A Delsarte–Yudin test of the vectors with 3 nonzero entries ±1 in 6 dimensions as a ground state of −ln r on S⁵

N = 160 classical particles lie on the unit sphere in ℝ⁶, and r is the chord between two. The energy E sums −ln r over all 12720 pairs, and E₀ is its minimum. The candidate is the vectors in ℝ⁶ with 3 entries ±1 and any others 0, normalized.

Bounds are rounded outwards (lower ones down, upper ones up). Unlike other decimals, differences from a bound (also as percentages) use its printed value.

A vector that shares j nonzero positions with a given one, i of them with the opposite sign, can be chosen in C(3, j) C(j, i) C(3, 3 − j) 2^(3 − j) ways, and the inner product is (j − 2i)/3.

With t = x·y = 1 − r²/2, a pair has f(t) = −½ ln(2 − 2t). The zonal polynomials of S⁵ are P₁ = t, P₂ = (6t² − 1)/5, P₃ = (8t³ − 3t)/5, P₄ = (80t⁴ − 48t² + 3)/35, P₅ = (24t⁵ − 20t³ + 3t)/7, P₆ = (112t⁶ − 120t⁴ + 30t² − 1)/21, P₇ = (128t⁷ − 168t⁵ + 60t³ − 5t)/15, … Decimals are calculated from unrounded values, and then rounded.
t | partners n | f | P₂ | P₃ | P₄ | P₅
−1 | 1 | −0.6931472 | 1 | −1 | 1 | −1
−2/3 | 18 | −0.6019864 | 1/3 | −2/27 | −41/567 | 62/567
−1/3 | 39 | −0.4904146 | −1/15 | 19/135 | −109/2835 | −29/567
0 | 44 | −0.3465736 | −1/5 | 0 | 3/35 | 0
1/3 | 39 | −0.143841 | −1/15 | −19/135 | −109/2835 | 29/567
2/3 | 18 | 0.2027326 | 1/3 | 2/27 | −41/567 | −62/567
So E/N = ½ Σ n f = −23.93246. The candidate's structure factors S_k = 1 + Σ n P_k are S₁ = 0, S₂ = 0, S₃ = 0, S₄ = 32/189, S₅ = 0, S₆ = 5120/5103, S₇ = 0, S₈ = 77152/40095, so it's a 3-design. Any configuration's S_k are sums of squares, and for h = Σ c_k P_k,
2E/N = 160c₀ − h(1) + Σ n (f − h) + Σ_(k≥1) c_k S_k.
A bound needs h ≤ f and c₁, c₂, … ≥ 0.

In an ideal 7-design, the 159 partners would have Σt = −1, Σt² = 77/3, Σt³ = −1, Σt⁴ = 9, Σt⁵ = −1, Σt⁶ = 4, Σt⁷ = −1. Gauss quadrature puts them at the roots of 830t⁴ + 350t³ − 393t² − 105t + 18, that is at −0.7754, −0.3754, 0.1229, 0.6062, with weights 10.94, 50.41, 67.83, 29.82. Let h touch f nearby. The divided differences of f at −4/5, −4/5, −2/5, −2/5, 1/5, 1/5, 3/5, 3/5 start, order by order, with −0.6404669, 0.2777778, 0.09091314, 0.04146603, 0.03304047, 0.0298138, 0.04959595, 0.09116263.
Newton's products expand as
t + 4/5 = 4/5 + P₁
(t + 4/5)² = 121/150 + (8/5) P₁ + (5/6) P₂
(t + 4/5)²(t + 2/5) = 221/375 + (331/200) P₁ + (5/3) P₂ + (5/8) P₃
(t + 4/5)²(t + 2/5)² = 15347/30000 + (417/250) P₁ + (67/30) P₂ + (3/2) P₃ + (7/16) P₄
(t + 4/5)²(t + 2/5)²(t − 1/5) = 26353/150000 + (7363/10000) P₁ + (209/150) P₂ + (73/48) P₃ + (77/80) P₄ + (7/24) P₅
(t + 4/5)²(t + 2/5)²(t − 1/5)² = 131369/1500000 + (9419/25000) P₁ + (4747/6000) P₂ + (637/600) P₃ + (781/800) P₄ + (7/12) P₅ + (3/16) P₆
(t + 4/5)²(t + 2/5)²(t − 1/5)²(t − 3/5) = 76843/7500000 + (11863/200000) P₁ + (4733/30000) P₂ + (6763/24000) P₃ + (1463/4000) P₄ + (3563/9600) P₅ + (21/80) P₆ + (15/128) P₇
So h = −0.2930529 + 0.5930216 P₁ + 0.313823 P₂ + 0.199162 P₃ + 0.1249118 P₄ + 0.0714613 P₅ + 0.03322943 P₆ + 0.01068312 P₇. The slack f − h = (t + 4/5)²(t + 2/5)²(t − 1/5)²(t − 3/5)² f⁽⁸⁾(ξ)/40320 is nonnegative, like every derivative of f. Hence E₀/N ≥ (160c₀ − h(1))/2 ≈ (160 × (−0.2930529) − 1.053239)/2, and
−23.9709 ≤ E₀/N ≤ −23.9324.

These bounds differ by 0.0385, which is 5.2% of the 0.745 saved over random positions. Of the slack, 3.0% comes from t = −1, 1.8% from t = −2/3, 0.8% from t = −1/3, 6.9% from t = 0, 5.1% from t = 1/3, 11.5% from t = 2/3, 27.5% from S₄ and 43.4% from S₆. The candidate is not a ground state: numerical descent reaches a verified E/N ≤ −23.9609, which is below the candidate's E/N by 0.0284, or 74% of the gap. So −23.9709 ≤ E₀/N ≤ −23.9609.

Lower degrees give −27.9 (degree 1, contacts at −0.006), −25.7 (degree 2, contacts at −1, 0.156), −24.41 (degree 3, contacts at −0.418, 0.386), −24.16 (degree 4, contacts at −1, −0.268, 0.467), −24.013 (degree 5, contacts at −0.629, −0.04, 0.556) and −23.981 (degree 6).